Orientation of ¹²⁷I³⁵Cl in 300 kV/cm and 20 GW/cm²

Treat ¹²⁷I³⁵Cl as a rigid linear rotor with B = 3.372 GHz. A static field of 300 kV/cm acts on its dipole of 1.2 D, and a nonresonant laser of 20 GW/cm², polarized along that field, acts on its polarizability anisotropy of 3.7 Å³ (B3LYP/def2-TZVPPD). The coupling is 0.5034 GHz per D·kV/cm and 0.3163 GHz per Å³·GW/cm². In units of B, rounded, with constants dropped and nuclear spin ignored,

H = J² − 53.7 cos θ − 6.94 cos²θ,

where θ is the angle between axis and field. The angular momentum J has projection M = 1 on the field. Bound the lowest energy E in this sector, and its ⟨cos θ⟩. All claims are about this model, not about experiment.

Bounds, including derived ones and the tabulated min U and max U, are rounded outwards (lower ones down, upper ones up). Slacks come from the printed numbers.

Put c = cos θ and write the state's θ dependence as (1 − c²)^(1/2)f(c). Then H takes f to −(1 − c²)f″ + 4cf′ + (2 − 53.7c − 6.94c²)f. Dropping the derivatives gives E ≥ −58.64, from c = 1. The field-free state f = 1 has ⟨c⟩ = 0 and ⟨c²⟩ = 0.2, so E ≤ 0.62.

For f = exp(∫W dc) the local energy is

U = 2 − 53.7c − 6.94c² + 4cW − (1 − c²)(W′ + W²),

and Barta's inequalities put E between its least and greatest values on [−1, 1]. The least is concave in W, so finding a good polynomial W is a convex problem.

W = 5.2 gives U = −25.04 − 32.9c + 20.1c², with minimum −38.503 at c = 0.82.

W = 6.016 − 0.9116c gives U ≈ −33.28066 − 18.66763c + 23.86324c² − 10.96837c³ + 0.83101c⁴, with minima −38.2227 at c = 0.75 and −38.2224 at c = 1.

W = 6.36066 − 1.66103c + 0.4137c² gives U ≈ −36.796966 − 7.954266c + 17.191015c² − 17.273958c³ + 7.850683c⁴ − 1.374336c⁵ + 0.171148c⁶, with minima −38.19342 at c = 0.61 and −38.19355 at c = 0.89.

In the table, Ritz's upper bound uses a polynomial f of one degree more than W. Degree 25 gives E ≤ −38.19099668, which is 38.8 below the field-free state's energy. Slack is the distance from min U up to that bound, relative to 38.8. The moments are those of the dual optimum, an uncertified distribution on the lowest points of U.

degree of W | min U | slack | max U | Ritz | ⟨c⟩ | ⟨c²⟩ | time
0 | −38.51 | 0.82% | 28 | −22 | 0.826 | 0.682 | 30 ms
1 | −38.223 | 0.082% | 22 | −32.1 | 0.823 | 0.691 | 60 ms
2 | −38.1936 | 0.0067% | 16 | −36.2 | 0.823 | 0.692 | 100 ms
3 | −38.19139 | 0.0010% | 11 | −37.70 | 0.823 | 0.693 | 100 ms
5 | −38.191008 | 2.9×10⁻⁵% | 3 | −38.179 | 0.823 | 0.693 | 300 ms
7 | −38.19099723 | 1.4×10⁻⁶% | −3 | −38.190928 | 0.823 | 0.693 | 400 ms

The state of degree 25 has ⟨c⟩ = 0.823 and ⟨c²⟩ = 0.693. Altogether −38.19099723 ≤ E ≤ −38.19099668, or about −128.8 GHz for ¹²⁷I³⁵Cl. Barta's lower bound is closer than Ritz's upper one in every row. The constant W = 53.7/4 would make U flat, and the bound exact, if the cos²θ coupling were W² ≈ 180 in place of 6.94.

E is concave in the coupling x = 53.7 of cos θ, with slope −⟨cos θ⟩. Lower bounds on either side (each from its own W), with the Ritz bound at x (rounded up), therefore enclose the slope. W of degree 0 gives E ≥ −14.6 at x = 23.7 and E ≥ −63.8 at 83.7, so (−14.6 + 38.1)/30 ≤ ⟨cos θ⟩ ≤ (−38.1 + 63.8)/30, or 0.783 ≤ ⟨cos θ⟩ ≤ 0.857. W of degree 1 gives E ≥ −30.07 at x = 43.7 and E ≥ −46.53 at 63.7, so (−30.07 + 38.19)/10 ≤ ⟨cos θ⟩ ≤ (−38.19 + 46.53)/10, or 0.812 ≤ ⟨cos θ⟩ ≤ 0.834. W of degree 7 gives E ≥ −38.1662986 at x = 53.67 and E ≥ −38.2156972 at 53.73, so (−38.1662986 + 38.1909966)/0.03 ≤ ⟨cos θ⟩ ≤ (−38.1909966 + 38.2156972)/0.03, or 0.823266 ≤ ⟨cos θ⟩ ≤ 0.823354. The mean dipole of ¹²⁷I³⁵Cl along the field is between 0.98791 and 0.98803 D.

Gaps and ratios use the printed bounds unless stated. Intermediate decimals and uncertified values are each rounded from full precision. The final lower bound is the table's at degree 7.